Completing the square for a linear rotor in an axial field

(a) A linear rotor has H = L² + V with V = −2 cos θ + 16 cos²θ, in units of its rotational constant. E₀ is its lowest energy. Bound E₀ from below by factorizing H, and from above by a trial state.
(b) As in (a), with V = −6 cos θ + 16 cos²θ.

Bounds are rounded outwards (lower ones down, upper ones up). Gaps, and the percentages by which bounds miss, come from the rounded numbers as printed.

(a) The ground state has no node, so work among functions of θ alone. Here ∇²ψ = ψ″ + ψ′ cot θ, with weight sin θ. With c = cos θ ∈ [−1, 1], V = 16c² − 2c.

For real W(θ), integrating ‖ψ′ + Wψ‖² by parts gives H = A†A + U, with A = d/dθ + W and U = V + div W − W², where div W = W′ + W cot θ. As A†A ≥ 0, E₀ ≥ inf U, and a number lies under U if the difference can be written with no negative term.

With W = ac sin θ, U = a²c⁴ + (−a² + 3a + 16)c² − 2c − a, and inf U is largest near a = −2.66. For W = −3c sin θ,
  div W = 3 − 9c² and W² = 9c² − 9c⁴
  U = 9c⁴ − 2c² − 2c + 3
  U − 2 = 9c⁴ − 2c² − 2c + 1 = 9(c² − 1/4)² + (5/2)(c − 2/5)² + 3/80 ≥ 0
so E₀ ≥ 2.

With W = (bc + a) sin θ, U = b²c⁴ + 2abc³ + (a² − b² + 3b + 16)c² + (−2ab + 2a − 2)c − a² − b, and inf U is largest near a = 0.273 and b = −3.02. For W = (9/32 − 3c) sin θ,
  div W = −9c² + 9c/16 + 3 and W² = −9c⁴ + 27c³/16 + 9135c²/1024 − 27c/16 + 81/1024
  U = 9c⁴ − 27c³/16 − 1967c²/1024 + c/4 + 2991/1024
  U − 111/40 = 9(c² − 3c/32 − 1/8)² + (1/4)(c + 5/64)² + 307/81920 ≥ 0
so E₀ ≥ 111/40 > 2.77.

Upper bound. The mean energy of any trial state is at least E₀. Take ψ = 1 + c, so that ψ′ = −sin θ. Averaging over the normalized measure, ⟨cⁿ⁺²⟩/⟨cⁿ⟩ = (n + 1)/(n + 3) and odd moments vanish, so ⟨c²⟩ = 1/3 and ⟨c⁴⟩ = 1/5. Then
  norm = ⟨c² + 2c + 1⟩ = 1/3 + 1 = 4/3
  kinetic = ⟨−c² + 1⟩ = −1/3 + 1 = 2/3
  potential = ⟨16c⁴ + 30c³ + 12c² − 2c⟩ = 16/5 + 4 = 36/5
and E₀ ≤ (2/3 + 36/5)/(4/3) = 59/10 = 5.9.

A more flexible state does better. Take ψ = 1 − c², so that ψ′ = 2c sin θ. With ⟨c⁶⟩ = 1/7 as well,
  norm = ⟨c⁴ − 2c² + 1⟩ = 1/5 − 2/3 + 1 = 8/15
  kinetic = ⟨−4c⁴ + 4c²⟩ = −4/5 + 4/3 = 8/15
  potential = ⟨16c⁶ − 2c⁵ − 32c⁴ + 4c³ + 16c² − 2c⟩ = 16/7 − 32/5 + 16/3 = 128/105
and E₀ ≤ (8/15 + 128/105)/(8/15) = 23/7 < 3.29.

So 2.77 ≤ E₀ ≤ 3.29, a gap of 16% of the zero-point energy (3.16). Numerically (uncertified) E₀ ≈ 3.095. On the same scale the lower bounds 2.00 and 2.77 miss it by 35% and 10%, and the upper bounds 5.90 and 3.29 by 89% and 6.2%. In the numerical state, and for the last W, ⟨A†A⟩ makes up 12% of E₀ − 111/40 and ⟨U − 111/40⟩ the other 88%.

(b) With c = cos θ ∈ [−1, 1], V = 16c² − 6c.

With W = ac sin θ, U = a²c⁴ + (−a² + 3a + 16)c² − 6c − a, and inf U is largest near a = −1.96. For W = −2c sin θ,
  div W = 2 − 6c² and W² = 4c² − 4c⁴
  U = 4c⁴ + 6c² − 6c + 2
  U − 1/2 = 4c⁴ + 6c² − 6c + 3/2 = 6(c − 1/2)² + 4c⁴ ≥ 0
so E₀ ≥ 1/2 = 0.5.

With W = (bc + a) sin θ, U = b²c⁴ + 2abc³ + (a² − b² + 3b + 16)c² + (−2ab + 2a − 6)c − a² − b, and inf U is largest near a = 0.816 and b = −2.98. For W = (4/5 − 3c) sin θ,
  div W = −9c² + 8c/5 + 3 and W² = −9c⁴ + 24c³/5 + 209c²/25 − 24c/5 + 16/25
  U = 9c⁴ − 24c³/5 − 34c²/25 + 2c/5 + 59/25
  U − 13/6 = 9c⁴ − 24c³/5 − 34c²/25 + 2c/5 + 29/150 = 9(c² − 4c/15 − 1/8)² + (1/4)(c − 2/5)² + 61/4800 ≥ 0
so E₀ ≥ 13/6 > 2.16.

Upper bound. Take ψ = 1 + c, so that ψ′ = −sin θ. Averaging over the normalized measure, ⟨cⁿ⁺²⟩/⟨cⁿ⟩ = (n + 1)/(n + 3) and odd moments vanish, so ⟨c²⟩ = 1/3 and ⟨c⁴⟩ = 1/5. Then
  norm = ⟨c² + 2c + 1⟩ = 1/3 + 1 = 4/3
  kinetic = ⟨−c² + 1⟩ = −1/3 + 1 = 2/3
  potential = ⟨16c⁴ + 26c³ + 4c² − 6c⟩ = 16/5 + 4/3 = 68/15
and E₀ ≤ (2/3 + 68/15)/(4/3) = 39/10 = 3.9.

A more flexible state does better. Take ψ = 1 + c/3 − 2c²/3, so that ψ′ = (4c/3 − 1/3) sin θ. With ⟨c⁶⟩ = 1/7 as well,
  norm = ⟨4c⁴/9 − 4c³/9 − 11c²/9 + 2c/3 + 1⟩ = 4/45 − 11/27 + 1 = 92/135
  kinetic = ⟨−16c⁴/9 + 8c³/9 + 5c²/3 − 8c/9 + 1/9⟩ = −16/45 + 5/9 + 1/9 = 14/45
  potential = ⟨64c⁶/9 − 88c⁵/9 − 152c⁴/9 + 18c³ + 12c² − 6c⟩ = 64/63 − 152/45 + 4 = 172/105
and E₀ ≤ (14/45 + 172/105)/(92/135) = 921/322 < 2.87.

So 2.16 ≤ E₀ ≤ 2.87, a gap of 23% of the zero-point energy (3.04). Numerically (uncertified) E₀ ≈ 2.479. On the same scale the lower bounds 0.50 and 2.16 miss it by 65% and 10%, and the upper bounds 3.90 and 2.87 by 47% and 13%. In the numerical state, and for the last W, ⟨A†A⟩ makes up 8% of E₀ − 13/6 and ⟨U − 13/6⟩ the other 92%.